A moment hierarchy for spins 5/2 on an 11-site fragment of the body-centred cubic lattice

All 11 sites have spin s = 5/2. H = Σ J Sᵢ·Sⱼ over 12 bonds:
J = 1 on 1–3, 1–4, 2–5, 2–6, 3–7, 4–7, 4–8, 5–8, 5–9, 6–9, 8–10, 8–11
It has 3.6×10⁸ states and 16 site symmetries. Enclose its ground-state energy E₀.

Bounds are rounded outwards (lower ones down, upper ones up). Gaps and percentages come from the printed bounds.

Luttinger–Tisza. As a matrix, J + diag(μ) ⪰ 0 for μ = 2 on {1,2,3,6,7,9}, 3 on {4,5}, 4 on {8} and 1 on {10,11}. Then H + ½Σ μSᵢ² is a sum of squares, and E₀ ≥ −½Σ μ s(s+1) = −½(6×2×8.75 + 2×3×8.75 + 4×8.75 + 2×1×8.75) ≥ −105.000. With s² instead, unentangled states have ⟨H⟩ ≥ −75.000.

Or split H into solvable pieces and their symmetry images, and add up the minima. S(A) sums the spins on the sites A:
  S₈·S(4,5,10,11) ≥ −(5/2)×(10 + 1) = −27.5
  S(1,7)·S(3,4) ≥ −5×(5 + 1) = −30; likewise S(2,9)·S(5,6)
So E₀ ≥ −27.5 − 2×30 = −87.5. Luttinger–Tisza's optimum would make S₈·S(4,5,10,11) ≈ −35.0, below its minimum.

From above, couple spins of sizes a and b to c (a ⊗ b → c), step by step. In a coupled state Sᵢ acts as gᵢS(A) (projection theorem), with g = 1 at first. Joining A to B adds the energy K times the product S(A)·S(B), where K = Σ J gᵢgⱼ over the bonds between them:
  Align S(1,7) to 5: g = 1/2.
  Align S(2,9) to 5: g = 1/2.
  Align S(4,10,11) to 15/2: g = 1/3.
  S(1,7) with S₃, 5 ⊗ 5/2 → 5/2: product (8.75 − 30 − 8.75)/2 = −15, K = 2×1×(1/2) = 1, energy −15; g scales by (30 − 15)/8.75 = 12/7 and −5/7.
  S(1,3,7) with S(4,10,11), 5/2 ⊗ 15/2 → 5: product (30 − 8.75 − 63.75)/2 = −21.25, K = 2×1×(1/3)×(6/7) = 4/7, energy −85/7; g scales by (8.75 − 21.25)/30 = −5/12 and 17/12.
  S(1,3,4,7,10,11) with S₅, 5 ⊗ 5/2 → 15/2: product (63.75 − 30 − 8.75)/2 = 12.5, K = 0, energy 0; g scales by (30 + 12.5)/63.75 = 2/3 and 1/3.
  S(1,3,4,5,7,10,11) with S₈, 15/2 ⊗ 5/2 → 5: product (30 − 63.75 − 8.75)/2 = −21.25, K = 3×1×(17/54) + 1×(1/3) = 23/18, energy −1955/72; g scales by (63.75 − 21.25)/30 = 17/12 and −5/12.
  S(1,3,4,5,7,8,10,11) with S₆, 5 ⊗ 5/2 → 15/2: product (63.75 − 30 − 8.75)/2 = 12.5, K = 0, energy 0; g scales by (30 + 12.5)/63.75 = 2/3 and 1/3.
  S(1,3…8,10,11) with S(2,9), 15/2 ⊗ 5 → 5/2: product (8.75 − 63.75 − 30)/2 = −42.5, K = 2×1×(17/54)×(1/2) + 2×1×(1/3)×(1/2) = 35/54, energy −2975/108.
So E₀ ≤ −15 − 85/7 − 1955/72 − 2975/108 < −81.841, with S = 5/2.

Matrix-product states of spin 5/2 keeping 10, 30 and 100 multiplets (1 s) certify E₀ ≤ −84.630, −84.6631 and −84.6631. From below, minimize ⟨H⟩ over moments that obey ⟨O†O⟩ ≥ 0 for O in a growing span of operators, and two commutator conditions that any ground state meets. Quadratics are Sᵢ·Sⱼ, Sᵢ×Sⱼ and the symmetric traceless tensors SᵢᵃSⱼᵇ (also with i = j). Gaps are relative to the best trial energy, −84.6631:
  the identity and the 11 spins, which is Luttinger–Tisza with the best μ (18 moments, <0.1 s): E₀ ≥ −105.000, gap 24%
  + quadratics on the 12 bonds (93 moments, <0.1 s): E₀ ≥ −85.356, gap 0.82%
  + quadratics on 26 pairs within distance 2 (212 moments, 0.1 s): E₀ ≥ −84.883, gap 0.26%
  + quadratics on all 55 pairs (326 moments, 0.3 s): E₀ ≥ −84.782, gap 0.14%
  + ⟨[H, Sᵢ·Sⱼ×Sₖ]⟩ = 0 (326 moments, 0.2 s): E₀ ≥ −84.767, gap 0.12%
  + ⟨[O†, [H, O]]⟩ ≥ 0 (326 moments, 0.8 s): E₀ ≥ −84.751, gap 0.10%
  + Sᵢ(Sⱼ·Sₖ) and Sᵢ·Sⱼ×Sₖ on connected sites (713 moments, 1 s): E₀ ≥ −84.6707, gap 0.0090%
So −7.69734 ≤ E₀/11 ≤ −7.69664. Entanglement gains at least −75 + 84.6631 = 9.6631, and the enclosure's width, 0.0076, is 0.079% of that.

The quadratics gain 20.218 in reaching −84.782. That bound falls to −86.252 (7% of the gain lost) without Sᵢ·Sⱼ, falls to −98.572 (68% of the gain lost) without Sᵢ×Sⱼ and barely changes without the tensors.

Uncertified mean ⟨Sᵢ·Sⱼ⟩ in the last relaxation (trial state in brackets), for 32 of the 55 pairs:
  distance 1: −7.41 (−7.41) on 4 pairs like 1–3, −7.12 (−7.12) on 4 pairs like 1–4, −6.23 (−6.23) on 2 pairs like 4–8, −7.03 (−7.03) on 2 pairs like 8–10
  distance 2: 6.25 (6.25) on 2 pairs like 1–7, 5.48 (5.48) on 4 pairs like 1–8, 6.14 (6.14) on 2 pairs like 3–4
  distance 3: −4.84 (−4.84) on 4 pairs like 1–5
  distance 4: 4.60 (4.60) on 4 pairs like 1–2
  distance 5: −4.41 (−4.41) on 4 pairs like 1–6
The pieces' gap of 3.4% arises as the trial state's unrounded correlations give S₈·S(4,5,10,11) ≈ −26.53 against −27.5 and S(1,7)·S(3,4) ≈ −29.07 against −30.

With ⟨H⟩ at most the trial energy, quadratics and commutators certify that in any ground state ⟨Sᵢ·Sⱼ⟩, averaged over the 2 pairs like 4–8, is in [−6.3, −6.12], out of [−8.75, 6.25]. Likewise 8.4 ≤ S(S+1) ≤ 9.6, so the total spin is 5/2. As no loop is frustrated, Lieb–Mattis agrees.